Positive operators on three qubits: is AB + BA ≥ 0?

X, Y, Z are Pauli matrices, and a string is a product of them. Show that A and B are nonnegative, and decide whether AB + BA ≥ 0, as it would be for numbers.
  (a) A = 6 + X₁X₂ − 4Y₁Y₂; B = 7 + 4Z₁ − Z₁X₂ + 2X₃
  (b) A = 5 − 4X₁X₂ − Y₁Y₂; B = 10 − 2Z₁ − 3Z₁X₂ − 4X₃
  (c) A = 4 + 3X₁X₂ + Y₁Y₂; B = 9 − 4Z₁ + 2Z₁X₂ − 2X₃
  (d) A = 6 − 3X₁X₂ − 3Y₁Y₂; B = 10 − 4Z₁ − 3Z₁X₂ + 3X₃

Bounds are rounded outwards (lower ones down, upper ones up).

(a) A sum Σ aP of mutually anticommuting strings squares to Σ a², so it is at least −√(Σ a²). Splitting the terms into such groups,
  X₁X₂ − 4Y₁Y₂ ≥ −5 (term by term)
and A ≥ 1. Likewise
  4Z₁ − Z₁X₂ + 2X₃ ≥ −7 (term by term)
and B ≥ 0. If A and B commuted, that would settle it. But AB − BA = −8iY₁X₂ + 2iY₁ − 32iX₁Y₂.

Anticommuting pairs drop out of the symmetric product: AB + BA = 84 + 4X₁X₂X₃ + 14X₁X₂ + 8X₁Z₂ − 16Y₁Y₂X₃ − 56Y₁Y₂ + 48Z₁ − 12Z₁X₂ + 24X₃. The question is whether M = AB + BA = 84 + 2H is nonnegative, where H = 2X₁X₂X₃ + 7X₁X₂ + 4X₁Z₂ − 8Y₁Y₂X₃ − 28Y₁Y₂ + 24Z₁ − 6Z₁X₂ + 12X₃.

Take these blocks side by side (unnormalized, with Z = 1 on ↑):
  2|↑↑⟩ + 2|↓↑⟩ − 5|↓↓⟩ on sites 1 and 2, with ⟨Z₁⟩ = −25/33, ⟨X₁X₂⟩ = −20/33, ⟨X₁Z₂⟩ = 8/33, ⟨Y₁Y₂⟩ = ⟨Z₁X₂⟩ = 20/33
  |↑⟩ − |↓⟩ on site 3, with ⟨X₃⟩ = −1
A term's mean is the product of its parts' means in the blocks. This gives ⟨H⟩ = 2·(−20/33)·(−1) + 7·(−20/33) + 4·(8/33) − 8·(20/33)·(−1) − 28·(20/33) + 24·(−25/33) − 6·(20/33) + 12·(−1) = −48. Then ⟨M⟩ = 84 + 2·(−48) = −12, so the inequality is false. M's least eigenvalue (uncertified) is about −12.552.

(b) Grouping the terms,
  −4X₁X₂ − Y₁Y₂ ≥ −5 (term by term)
and A ≥ 0. Likewise
  −2Z₁ − 3Z₁X₂ − 4X₃ ≥ −9 (term by term)
and B ≥ 1. But AB − BA = −16iY₁X₂ − 24iY₁ + 4iX₁Y₂.

Now AB + BA = 100 + 32X₁X₂X₃ − 80X₁X₂ + 6X₁Z₂ + 8Y₁Y₂X₃ − 20Y₁Y₂ − 20Z₁ − 30Z₁X₂ − 40X₃. The question is whether M = AB + BA = 100 + 2H is nonnegative, where H = 16X₁X₂X₃ − 40X₁X₂ + 3X₁Z₂ + 4Y₁Y₂X₃ − 10Y₁Y₂ − 10Z₁ − 15Z₁X₂ − 20X₃.

Take these blocks side by side:
  4|↑↑⟩ + 7|↑↓⟩ + 4|↓↑⟩ + |↓↓⟩ on sites 1 and 2, with ⟨Z₁⟩ = ⟨Y₁Y₂⟩ = ⟨Z₁X₂⟩ = 24/41, ⟨X₁X₂⟩ = 32/41, ⟨X₁Z₂⟩ = 9/41
  |↑⟩ + |↓⟩ on site 3, with ⟨X₃⟩ = 1
This gives ⟨H⟩ = 16·(32/41) − 40·(32/41) + 3·(9/41) + 4·(24/41) − 10·(24/41) − 10·(24/41) − 15·(24/41) − 20 = −2305/41 ≤ −56.2195. Then ⟨M⟩ = 100 + 2·(−2305/41) = −510/41 ≤ −12.4390, so the inequality is false. M's least eigenvalue is about −12.535.

(c) Grouping the terms,
  3X₁X₂ + Y₁Y₂ ≥ −4 (term by term)
and A ≥ 0. Likewise
  −4Z₁ + 2Z₁X₂ − 2X₃ ≥ −8 (term by term)
and B ≥ 1. But AB − BA = 24iY₁X₂ − 12iY₁ − 8iX₁Y₂.

Now AB + BA = 72 − 12X₁X₂X₃ + 54X₁X₂ + 4X₁Z₂ − 4Y₁Y₂X₃ + 18Y₁Y₂ − 32Z₁ + 16Z₁X₂ − 16X₃. The question is whether M = AB + BA = 72 + 2H is nonnegative, where H = −6X₁X₂X₃ + 27X₁X₂ + 2X₁Z₂ − 2Y₁Y₂X₃ + 9Y₁Y₂ − 16Z₁ + 8Z₁X₂ − 8X₃.

Take these blocks side by side:
  2|↑↑⟩ − 5|↑↓⟩ + 3|↓↑⟩ on sites 1 and 2, with ⟨Z₁⟩ = 10/19, ⟨X₁X₂⟩ = ⟨Y₁Y₂⟩ = −15/19, ⟨X₁Z₂⟩ = 6/19, ⟨Z₁X₂⟩ = −10/19
  |↑⟩ + |↓⟩ on site 3, with ⟨X₃⟩ = 1
This gives ⟨H⟩ = −6·(−15/19) + 27·(−15/19) + 2·(6/19) − 2·(−15/19) + 9·(−15/19) − 16·(10/19) + 8·(−10/19) − 8 = −800/19 ≤ −42.1052. Then ⟨M⟩ = 72 + 2·(−800/19) = −232/19 ≤ −12.2105, so the inequality is false. M's least eigenvalue is about −12.764.

(d) Grouping the terms,
  −3X₁X₂ − 3Y₁Y₂ ≥ −6 (term by term)
and A ≥ 0. Likewise
  −4Z₁ − 3Z₁X₂ + 3X₃ ≥ −10 (term by term)
and B ≥ 0. But AB − BA = −24iY₁X₂ − 18iY₁ + 24iX₁Y₂.

Now AB + BA = 120 − 18X₁X₂X₃ − 60X₁X₂ + 18X₁Z₂ − 18Y₁Y₂X₃ − 60Y₁Y₂ − 48Z₁ − 36Z₁X₂ + 36X₃. The question is whether M = AB + BA = 120 + 6H is nonnegative, where H = −3X₁X₂X₃ − 10X₁X₂ + 3X₁Z₂ − 3Y₁Y₂X₃ − 10Y₁Y₂ − 8Z₁ − 6Z₁X₂ + 6X₃.

Take these blocks side by side:
  |↑↑⟩ + 2|↑↓⟩ + |↓↑⟩ on sites 1 and 2, with ⟨Z₁⟩ = ⟨X₁X₂⟩ = ⟨Y₁Y₂⟩ = ⟨Z₁X₂⟩ = 2/3, ⟨X₁Z₂⟩ = 1/3
  |↑⟩ − |↓⟩ on site 3, with ⟨X₃⟩ = −1
This gives ⟨H⟩ = −3·(2/3)·(−1) − 10·(2/3) + 3·(1/3) − 3·(2/3)·(−1) − 10·(2/3) − 8·(2/3) − 6·(2/3) + 6·(−1) = −71/3 ≤ −23.6666. Then ⟨M⟩ = 120 + 6·(−71/3) = −22, so the inequality is false. M's least eigenvalue is about −22.057.